Boundary terms in a cluster bound for the Emery model on the Cu₂O₃ ladder

Spin-½ holes move on an infinite one-dimensional lattice with sites A, B, C, D and E in each cell. A and B are copper, and the rest oxygen. Each cell's bonds, with the far end's cell offset in brackets, are of three types:
  α (Cu–O): A–C, B–D, C–A(1), D–B(1), with t = 1, V = 1
  β (Cu–O): A–E, B–E, with t = 1, V = 1
  γ (O–O): C–E, D–E, C–E(1), D–E(1), with t = 0.5, V = 0
Coordination numbers are 3 for A and B, 4 for C and D, and 6 for E.

  H = Σ_bonds [−t T_ij + V n_i n_j] + Σ_sites [U d_i + ε n_i],

with T_ij = Σ_σ (c†_iσ c_jσ + h.c.), n_i = n_i↑ + n_i↓ and d_i = n_i↑ n_i↓. Here U = 8, ε = 0 on A and B; U = 4, ε = 1 on C, D and E. There are n = 2/5 holes per site, or 2 per cell, and e is the ground-state energy per site.

Take the cluster A0 C0 E0 A1 C1 E1, with sites numbered 1 to 6 in that order. Sites are named by position, so B1 is site B of cell 1. Which equalities between the means of equivalent operators raise its lower bound on e most, starting from equal weights?

Bounds are rounded outwards (lower ones down, upper ones up). Gaps and percentages come from the printed numbers.

Averaging a ground state over the lattice's symmetries keeps its energy and gives equivalent terms equal means. The equivalent sites are A ~ B and C ~ D. So if a cluster operator h has the same total coefficient, for each type of term, as one cell of H − μ Σ n_i, then 5e − 2μ = ⟨h⟩, which is at least the lowest level λ of h over all sectors of particle number and Sᶻ. Each bound has its own best μ, and a cluster's means refer to a mixture of the lowest states of h with the right density. The cluster has the bonds α 12 24 45, β 13 46, γ 23 26 56. Equal weights give
  h = −(4/3)(T_12 + T_24 + T_45) − (T_13 + T_46) − (2/3)(T_23 + T_26 + T_56) + 8(d_1 + d_4) + 4(d_2 + d_5) + 2(d_3 + d_6) + (4/3)(n_1 n_2 + n_2 n_4 + n_4 n_5) + (n_1 n_3 + n_4 n_6) + (n_2 + n_5) + 0.5(n_3 + n_6) − μ[(n_1 + n_2 + n_4 + n_5) + 0.5(n_3 + n_6)],
and e ≥ −0.7790 at μ ≈ 0.04. The largest sector has 400 states. Some of the means that should agree are (uncertified)
  d_2 0.024, d_5 0.006;
  n_2 0.393, n_5 0.270;
  d_3 0.009, d_6 0.030;
  n_3 0.329, n_6 0.433;
  T_12 0.730, T_24 0.735, T_45 0.698;
  n_1 n_2 0.083, n_2 n_4 0.118, n_4 n_5 0.054;
  T_13 0.752, T_46 0.873;
  n_1 n_3 0.036, n_4 n_6 0.113;
  T_23 0.593, T_26 0.680, T_56 0.661;
  n_1 0.461, n_4 0.495.

Upper bounds come from trial states. Uncorrelated sites, filled at random so as to minimize just the on-site terms, have energy 0. A Hartree–Fock state in a doubled cell (local spins up to 0.29, hardly any net spin) gives e ≤ −0.5316. Matrix-product states of bond dimension 16, 40 and 100 give e ≤ −0.5544, −0.5630 and −0.5655. A gap is the distance from a lower bound to −0.5655, relative to the energy 0.5655 gained over the uncorrelated sites.

If operators F and G are equivalent in the lattice, a multiple of F − G may be added to h, and the best one forces ⟨F⟩ = ⟨G⟩. We write S_i for the spin at i, X_ij = Σ_σ (c†_iσ c_jσ + h.c.) n_i,−σ, Y_ij = Σ_σ (c†_iσ c_jσ + h.c.)(n_i,−σ − n_j,−σ)², S_ij = ½ c†_i σ c_j + h.c. (σ being the Pauli matrices) and R_kij = c†_k↑ c†_k↓ (c_i↓ c_j↑ + c_j↓ c_i↑) + h.c. For the five types of operator whose means disagree most, among simple ones on up to three orbitals, imposing just the most violated relation gives
  Y_46 − Y_13, with mean 0.198: e ≥ −0.7730;
  n_2 − n_5, with mean 0.123: e ≥ −0.7741;
  T_46 − T_13, with mean 0.121: e ≥ −0.7768;
  n_2 T_46 − n_5 T_46, with mean 0.116: e ≥ −0.7715;
  X_64 − X_31, with mean 0.111: e ≥ −0.7747.
Each step below makes such trials and keeps the best, reoptimizing all coefficients. An arrow is a translation, and ~ another symmetry.
step | F | G | their sites | ⟨F⟩, ⟨G⟩ before | both after | lower bound | its rise as a share of the starting gap
1 | n_2 T_46 | n_5 T_46 | C0 A1 E1 ~ C1 A1 E1 | 0.237, 0.121 | 0.178 | −0.7715 | 3.5%
2 | Y_46 | Y_13 | A1 E1 → A0 E0 | 0.284, 0.063 | 0.168 | −0.7620 | 4.4%
3 | T_13 | T_46 | A0 E0 → A1 E1 | 0.846, 0.771 | 0.802 | −0.7602 | 0.8%
4 | S_2·S_13 | S_5·S_46 | C0 A0 E0 → C1 A1 E1 | −0.085, −0.120 | −0.104 | −0.7575 | 1.3%
5 | X_21 | X_54 | C0 A0 → C1 A1 | 0.108, 0.063 | 0.085 | −0.7548 | 1.3%
6 | T_12 | T_24 | A0 C0 ~ C0 A1 | 0.714, 0.670 | 0.696 | −0.7541 | 0.3%
7 | X_41 | X_14 | A1 A0 ~ A0 A1 | 0.107, 0.069 | 0.088 | −0.7525 | 0.7%
8 | n_4 T_56 | n_1 T_23 | A1 C1 E1 → A0 C0 E0 | 0.153, 0.118 | 0.140 | −0.7507 | 0.8%
9 | n_1 | n_4 | A0 → A1 | 0.496, 0.468 | 0.476 | −0.7502 | 0.2%
10 | n_6 T_45 | n_6 T_24 | E1 A1 C1 ~ E1 C0 A1 | 0.145, 0.126 | 0.134 | −0.7495 | 0.3%
11 | n_4 T_23 | n_1 T_26 | A1 C0 E0 ~ A0 C0 E1 | 0.225, 0.206 | 0.216 | −0.7482 | 0.6%
12 | R_246 | R_213 | C0 A1 E1 ~ C0 A0 E0 | 0.083, 0.067 | 0.075 | −0.7476 | 0.3%
13 | Y_45 | Y_12 | A1 C1 → A0 C0 | 0.176, 0.161 | 0.167 | −0.7469 | 0.3%
14 | R_526 | R_256 | C1 C0 E1 ~ C0 C1 E1 | 0.074, 0.059 | 0.067 | −0.7457 | 0.6%
15 | R_645 | R_312 | E1 A1 C1 → E0 A0 C0 | 0.111, 0.090 | 0.100 | −0.7449 | 0.4%

At step 5 the largest mismatch, 0.062 between T_16 and T_34, would have gained 0.0005, against 0.0027 for the one kept. Steps 1, 2, 4, 5, 7, 8, 10, 11, 12, 13, 14 and 15 bring in operators that h did not contain. Rounded to three decimals, the final certificate, at μ = 0.066, adds to h
  1.129(n_2 T_46 − n_5 T_46) + 0.215(Y_46 − Y_13) + 0.42(T_13 − T_46) + 0.444(S_2·S_13 − S_5·S_46) + 2.124(X_21 − X_54) + 0.042(T_12 − T_24) + 0.383(X_41 − X_14) + 0.758(n_4 T_56 − n_1 T_23) + 1.013(n_1 − n_4) + 0.707(n_6 T_45 − n_6 T_24) + 0.789(n_4 T_23 − n_1 T_26) + 1.345(R_246 − R_213) + 0.729(Y_45 − Y_12) + 0.919(R_526 − R_256) + 0.401(R_645 − R_312).
With 0, 1, 2, … holes the lowest levels are about 0.00, −3.14, −3.856, −3.856, −3.79, −2.64, −0.08, 3.88, 9.51, 16.55, 27.36, 41.18, 57.34. The proved minimum gives e ≥ [−3.8563 + 0.066 × 2]/5 ≥ −0.7449.

Optimizing the weights of H's terms imposes 14 relations and gives −0.7468. Whole families, with P_ij = c†_i↑ c†_i↓ c_j↓ c_j↑ + h.c., add to that:
family | more relations | lower bound | share of that gap closed
+ S_k·S_ij | 19 | −0.7411 | 3.1%
+ R_kij | 19 | −0.7422 | 2.5%
+ n_k T_ij | 19 | −0.7431 | 2.0%
+ X_ij | 15 | −0.7442 | 1.4%
+ S_i·S_j | 6 | −0.7456 | 0.7%
+ Y_ij | 6 | −0.7457 | 0.6%
+ n_k n_i n_j | 5 | −0.7458 | 0.6%
+ n_k S_i·S_j | 19 | −0.7459 | 0.5%
+ n_i n_j | 3 | −0.7462 | 0.3%
+ d_k T_ij | 19 | −0.7466 | 0.1%
+ P_ij | 6 | −0.7466 | 0.1%
+ n_i d_j | 15 | −0.7466 | 0.1%
+ the families on up to two orbitals together | 58 | −0.7419 | 2.7%
The first eight families' largest mismatches at the optimized weights are S_1·S_36 −0.084 against S_4·S_36 −0.112; R_634 0.105 against R_316 0.087; n_6 T_34 0.108 against n_3 T_16 0.082; X_43 0.084 against X_16 0.076; S_1·S_6 −0.050 against S_3·S_4 −0.065; Y_26 0.181 against Y_23 0.171; n_1 n_3 n_4 0.027 against n_1 n_4 n_6 0.020; n_1 S_4·S_6 −0.015 against n_4 S_1·S_3 −0.020.
The families T_ij, d_i d_j and d_k S_i·S_j, with 26 relations in all, gain next to nothing alone and have no row.

The gap 0.1764 of the bound −0.7419 splits among the terms of H by the difference of their uncertified means:
term | coefficient per site | mean in the bound | in the best trial state | part of the gap
d_i on A and B | 3.2 | 0.011 | 0.006 | −0.016
d_i on C and D | 1.6 | 0.015 | 0.010 | −0.008
n_i on C and D | 0.4 | 0.348 | 0.279 | −0.028
d_i on E | 0.8 | 0.017 | 0.018 | 0.001
n_i on E | 0.2 | 0.370 | 0.343 | −0.005
T_ij on α bonds | −0.8 | 0.695 | 0.600 | 0.076
n_i n_j on α bonds | 0.8 | 0.092 | 0.080 | −0.010
T_ij on β bonds | −0.4 | 0.799 | 0.676 | 0.049
n_i n_j on β bonds | 0.4 | 0.074 | 0.102 | 0.011
T_ij on γ bonds | −0.4 | 0.641 | 0.376 | 0.106

Result: −0.7411 ≤ e ≤ −0.5655, a gap of 31%. The lower bound comes from adding the family S_k·S_ij, by a separate certificate that is not shown. The best mean-field energy found, −0.5316, is too high by 0.0339 to 0.2095.